The spinless Salpeter equation for a particle of mass 1 in the Deutsch potential

In the continuum in three dimensions (ħ = c = 1), H = √(p² + 1) + V(r), with V = −0.4(1 − e^(−4r))/r. Bound the lowest level E for ℓ = 0, 1 and 3. Gaps are relative to the binding energy below 1.

Bounds are rounded outwards (lower ones down, upper ones up); those from the best φ have an extra margin of 10⁻⁸. Gaps and other percentages come from the printed numbers.

Two local substitutes for the root give lower bounds. One is Herbst's inequality, which in the sector ℓ is |p| ≥ C/r with C = 2Γ(ℓ/2 + 1)²/Γ(ℓ/2 + ½)². It's applied after √(p² + 1) ≥ s|p| + √(1 − s²) for any s in [0, 1]. The other uses that the square root is operator monotone: for any φ(r), 1 + p² ≥ M = 1 + φ′ + (2ℓ + 2)φ/r − φ², so H ≥ V + √M if M ≥ 0. From above, the root lies below each tangent (1 + p² + μ²)/(2μ), which gives a Schrödinger operator, and Ritz's method can take it exactly in momentum space. All bounds are proved in interval arithmetic. Brackets show the gap to the best bound on the other side.

For ℓ = 0, where the binding energy is about 0.0846 (uncertified):
- With C = 2/π and s = 0.57, V + 0.57C/r ≥ −0.02981, with its minimum at r ≈ 1.0, and the mass adds about 0.82164, so E ≥ 0.791 (147%).
- φ = 5.3/(10 + r) gives M = 1 + 10.6/(r(10 + r)) − 33.39/(10 + r)² and E ≥ 0.8999 (18%), tightest at r ≈ 2.0.
- φ = 1.9/(10 + r) + 0.287r/√(0.25 + r²) gives M = 1 + 0.861/√(0.25 + r²) + 3.8/(r(10 + r)) − 0.082369r²/(0.25 + r²) − 1.0906r/((10 + r)√(0.25 + r²)) − 5.51/(10 + r)² − 0.287r²/(0.25 + r²)^(3/2) and E ≥ 0.9120 (4.1%), tightest at r ≈ 3.4.
- The best φ solves a Klein–Gordon problem: a validated node count shows 1 + p² ≥ max(0.9143 − V, 0)², so E ≥ 0.9143 (1.4%).
- The nonrelativistic tangent μ = 1 adds 1 to the level of p²/2 + V, at most −0.07615, so E ≤ 0.9239 (11%).
- The tangent μ = 1.077 adds about 1.00275 to the level of p²/2.154 + V, at most −0.08153, so E ≤ 0.9213 (8.3%).
- The radial function e^(−0.45r) has ⟨V⟩ = −2088/12005 ≈ −0.17393 and ⟨p²⟩ = 0.2025, so Jensen's inequality would put its kinetic term below 1.09659. Its momentum density, ∝ p²/(p² + 0.2025)⁴, gives about 1.08974, so E ≤ 0.9159 (1.9%).
- Polynomials of 4, 6 and 8 terms times e^(−r) give E ≤ 0.916787, 0.915528 and 0.915453 (0.8 s).
So 0.9143 ≤ E ≤ 0.915453, a gap of 1.4%. The last Ritz step gained 6.5% of that.

For ℓ = 1, where the binding energy is about 0.0205 (uncertified):
- With C = π/2 and s = 0.26, V + 0.26C/r ≥ 0, with its minimum at r → ∞, and the mass adds about 0.96561, so E ≥ 0.9656 (68%).
- φ = 12.2/(50 + r) gives M = 1 + 48.8/(r(50 + r)) − 161.04/(50 + r)² and E ≥ 0.9781 (7.0%), tightest at r ≈ 9.4.
- φ = 14.3/(50 + r) − 0.0225r e^(−0.2r) gives M = 1 − 0.1125e^(−0.2r) + 0.0045r e^(−0.2r) − 0.00050625r²e^(−0.4r) + 57.2/(r(50 + r)) + 0.6435r e^(−0.2r)/(50 + r) − 218.79/(50 + r)² and E ≥ 0.97918 (1.7%), tightest at r ≈ 6.4 and 15.
- The best φ gives E ≥ 0.979520 (0.053%).
- The nonrelativistic tangent μ = 1 adds 1 to the level of p²/2 + V, at most −0.0199972, so E ≤ 0.980003 (2.4%).
- The tangent μ = 1.021 adds about 1.0002160 to the level of p²/2.042 + V, at most −0.0204170, so E ≤ 0.979799 (1.4%).
- The radial function r e^(−0.21r) has ⟨V⟩ ≈ −0.0419966 and ⟨p²⟩ = 0.0441, so Jensen's inequality would put its kinetic term below 1.0218122. Its momentum density, ∝ p⁴/(p² + 0.0441)⁶, gives about 1.0215452, so E ≤ 0.979549 (0.14%).
- Polynomials of 4, 6 and 8 terms times r e^(−0.3r) give E ≤ 0.97953877, 0.97953139 and 0.97953096 (1.2 s).
So 0.979520 ≤ E ≤ 0.97953096, a gap of 0.053%. The last Ritz step gained 3.9% of that.

For ℓ = 3, where the binding energy is about 0.00502 (uncertified):
- With C = 9π/8 and s = 0.12, V + 0.12C/r ≥ 0, with its minimum at r → ∞, and the mass adds about 0.992774, so E ≥ 0.99277 (44%).
- φ = 24/(200 + r) gives M = 1 + 192/(r(200 + r)) − 600/(200 + r)² and E ≥ 0.99477 (4.2%), tightest at r ≈ 38.
- φ = 28.6/(200 + r) − 0.00332r e^(−0.05r) gives M = 1 − 0.02988e^(−0.05r) + 0.000166r e^(−0.05r) − 0.0000110224r²e^(−0.1r) + 228.8/(r(200 + r)) + 0.189904r e^(−0.05r)/(200 + r) − 846.56/(200 + r)² and E ≥ 0.994948 (0.64%), tightest at r ≈ 29 and 58.
- The best φ gives E ≥ 0.994980214 (0.00059%).
- The nonrelativistic tangent μ = 1 adds 1 to the level of p²/2 + V, at most −0.0049999990, so E ≤ 0.995000001 (0.39%).
- The tangent μ = 1.005 adds about 1.0000124378 to the level of p²/2.01 + V, at most −0.0050249990, so E ≤ 0.994987439 (0.14%).
- The radial function r³ e^(−0.1r) has ⟨V⟩ ≈ −0.0100000000 and ⟨p²⟩ = 0.01, so Jensen's inequality would put its kinetic term below 1.0049875622. Its momentum density, ∝ p⁸/(p² + 0.01)¹⁰, gives about 1.0049806051, so E ≤ 0.994980606 (0.0078%).
- Polynomials of 4, 6 and 8 terms times r³ e^(−0.1r) give E ≤ 0.9949802504, 0.9949802447 and 0.9949802436 (1.5 s).
So 0.994980214 ≤ E ≤ 0.9949802436, a gap of 0.00059%. The last Ritz step gained 3.7% of that.

The step from ℓ = 0 to ℓ = 1 is therefore between 0.0640 and 0.0653.